Effective mass along ∇x from the ground state's density, in a simple cubic lattice with space group Pm3̄n

In the infinite continuum, H = −∇² + (∇²√ρ)/√ρ has ground state √ρ, where

ρ = 1 + 0.1 C₁ + 0.15 C₂
C₁ = cos(x + y) + cos(x − y) + cyclic
C₂ = cos 3x cos 2y − cos 3x cos 2z + cyclic

For small k along ∇x the lowest band is φ|k|². Bound φ = m/m*, which is also a mean-field condensate's superfluid fraction at this density. “+ cyclic” adds the two images, under x → y → z → x, of all the terms before it in its sum.

Bounds are rounded outwards (lower ones down, upper ones up). Percentages come from the printed numbers.

For periodic u, the state √ρ exp(iκ(x + u)) has energy κ²J, where J = ⟨ρ|∇(x + u)|²⟩ is a mean over the cell. The best u is exact to order κ², so φ = min J. Subdividing the cell proves 0.19 ≤ ρ ≤ 1.61, so φ ≥ 0.19. By Cauchy–Schwarz, any conserved current also gives a lower bound. A uniform one gives φ ≥ 1/⟨1/ρ⟩ ≥ 0.92, and straight streamlines (Leggett) the mean of each line's harmonic mean, φ ≥ 0.94. At fixed x, ρ averages to 1, so no u(x) improves on φ ≤ 1.

Any u has a residual r = ∇·ρ∇(x + u), and correcting it would lower J by exactly ⟨r (−∇·ρ∇)⁻¹ r⟩. Replacing ρ there by its extremes puts the minimum between J − R/0.19 and J − R/1.61, where R = ⟨r (−∇²)⁻¹ r⟩. These 29 waves are needed, with −∇²f = tf:

wave | t | mean square
f₁ = sin x cos y + sin x cos z | 2 | 1/2
f₂ = sin 3x cos 2y − sin 3x cos 2z | 13 | 1/2
f₃ = sin 2x cos 3y − sin 2x cos 3z | 13 | 1/2
f₄ = sin 2x | 4 | 1/2
f₅ = sin 2x cos y − sin 2x cos z | 5 | 1/2
f₆ = sin x cos 2y − sin x cos 2z | 5 | 1/2
f₇ = sin 2x cos y cos z | 6 | 1/8
f₈ = sin x cos 2y cos z + sin x cos y cos 2z | 6 | 1/4
f₉ = sin 2x cos 2y + sin 2x cos 2z | 8 | 1/2
f₁₀ = sin 2x cos 2y cos z − sin 2x cos y cos 2z | 9 | 1/4
f₁₁ = sin 3x cos 2y cos z + sin 3x cos y cos 2z | 14 | 1/4
f₁₂ = sin x cos 3y cos 2z + sin x cos 2y cos 3z | 14 | 1/4
f₁₃ = sin 4x cos y − sin 4x cos z | 17 | 1/2
f₁₄ = sin x cos 4y − sin x cos 4z | 17 | 1/2
f₁₅ = sin 3x cos 3y + sin 3x cos 3z | 18 | 1/2
f₁₆ = sin 3x cos 3y cos z − sin 3x cos y cos 3z | 19 | 1/4
f₁₇ = sin 4x cos 2y cos z − sin 4x cos y cos 2z | 21 | 1/4
f₁₈ = sin x cos 4y cos 2z − sin x cos 2y cos 4z | 21 | 1/4
f₁₉ = sin 4x cos 3y − sin 4x cos 3z | 25 | 1/2
f₂₀ = sin 3x cos 4y − sin 3x cos 4z | 25 | 1/2
f₂₁ = sin 5x cos y + sin 5x cos z | 26 | 1/2
f₂₂ = sin x cos 5y + sin x cos 5z | 26 | 1/2
f₂₃ = sin 3x cos 4y cos 3z + sin 3x cos 3y cos 4z | 34 | 1/4
f₂₄ = sin 6x | 36 | 1/2
f₂₅ = sin 5x cos 3y cos 2z + sin 5x cos 2y cos 3z | 38 | 1/4
f₂₆ = sin 3x cos 5y cos 2z + sin 3x cos 2y cos 5z | 38 | 1/4
f₂₇ = sin 6x cos 2y cos 2z | 44 | 1/8
f₂₈ = sin 5x cos 5y + sin 5x cos 5z | 50 | 1/2
f₂₉ = sin 6x cos 4y + sin 6x cos 4z | 52 | 1/2

∇x·∇C₁ = −2 f₁ and ∇x·∇C₂ = −3 f₂ + 2 f₃. So u = 0 has r = −0.2 f₁ − 0.45 f₂ + 0.3 f₃ and R = 0.2²×(1/2)/2 + 0.45²×(1/2)/13 + 0.3²×(1/2)/13 ≈ 0.02125, giving 0.888 ≤ φ ≤ 0.987, which gains nothing from below. Next vary u in f₁ and f₂.

−∇·(C₁∇f₁) = f₁ + 2 f₄ + 6 f₇ + 3 f₈ + 2 f₉
−∇·(C₂∇f₁) = −(1/4) f₂ − (1/4) f₃ + (3/4) f₅ − (3/4) f₆ + (1/2) f₁₀ + (3/4) f₁₃ + (3/4) f₁₄ − 2 f₁₆ + (5/2) f₁₇ + (5/2) f₁₈ + (7/4) f₁₉ − (7/4) f₂₀
−∇·(C₁∇f₂) = 6 f₃ + 4 f₅ + 10 f₁₀ + 7 f₁₃ + 15 f₁₆ + 16 f₁₇ + 9 f₁₉
−∇·(C₂∇f₂) = −(1/4) f₁ + (7/2) f₁₁ + (7/2) f₁₂ − (9/2) f₁₅ − (13/4) f₂₁ − (13/4) f₂₂ − (17/2) f₂₃ + 9 f₂₄ + (19/2) f₂₅ + (19/2) f₂₆ − 22 f₂₇ − (25/4) f₂₈ + (13/2) f₂₉

With coefficients c₁ and c₂, J = 1 + 0.2 c₁ + 0.45 c₂ + 1.05 c₁² − 0.0375 c₁c₂ + 6.5 c₂². Near its minimum, u = −0.096 f₁ − 0.035 f₂ has J ≈ 0.9826 and
r = 0.0002875 f₁ + 0.0014 f₂ + 0.3174 f₃ + 0.0192 f₄ + 0.0248 f₅ − 0.0108 f₆ + 0.0576 f₇ + 0.0288 f₈ + 0.0192 f₉ + 0.0422 f₁₀ + 0.018375 f₁₁ + 0.018375 f₁₂ + 0.0353 f₁₃ + 0.0108 f₁₄ − 0.023625 f₁₅ + 0.0237 f₁₆ + 0.092 f₁₇ + 0.036 f₁₈ + 0.0567 f₁₉ − 0.0252 f₂₀ − 0.0170625 f₂₁ − 0.0170625 f₂₂ − 0.044625 f₂₃ + 0.04725 f₂₄ + 0.049875 f₂₅ + 0.049875 f₂₆ − 0.1155 f₂₇ − 0.0328125 f₂₈ + 0.034125 f₂₉.
Then R ≈ 0.00459 (its largest parts being 84% from f₃, 2.2% from f₁₇ and 1.5% from f₇), so 0.958 ≤ φ ≤ 0.980. The best u has the symmetry of ∇x·∇ρ, and all such waves up to a cutoff give:

symmetrized waves in u | J ≤ | φ ≥ | φ ≤ | width/(1 − φ) | time
14 with t ≤ 13 | 0.9784 | 0.9751 | 0.9781 | 13% | 1 ms
32 with t ≤ 22 | 0.9782 | 0.9760 | 0.9780 | 8.9% | 1 ms
72 with t ≤ 40 | 0.97785 | 0.97703 | 0.97775 | 3.2% | 2 ms
160 with t ≤ 68 | 0.977676 | 0.977584 | 0.977665 | 0.36% | 4 ms
357 with t ≤ 117 | 0.9776526 | 0.9776441 | 0.9776516 | 0.034% | 9 ms

So 1.0228592 ≤ m*/m ≤ 1.0228672. Second order in ρ − 1 gives 1 − 0.02125, which is provably too high, by about 4.9% of 1 − φ.

Changing the modulation gives:

ρ | second order | certified φ
1 + 0.05 C₁ + 0.075 C₂ | 0.9947 | [0.9946, 0.9947]
1 + 0.15 C₂ | 0.9888 | [0.9884, 0.9885]
1 + 0.1 C₁ | 0.9900 | [0.9903, 0.9904]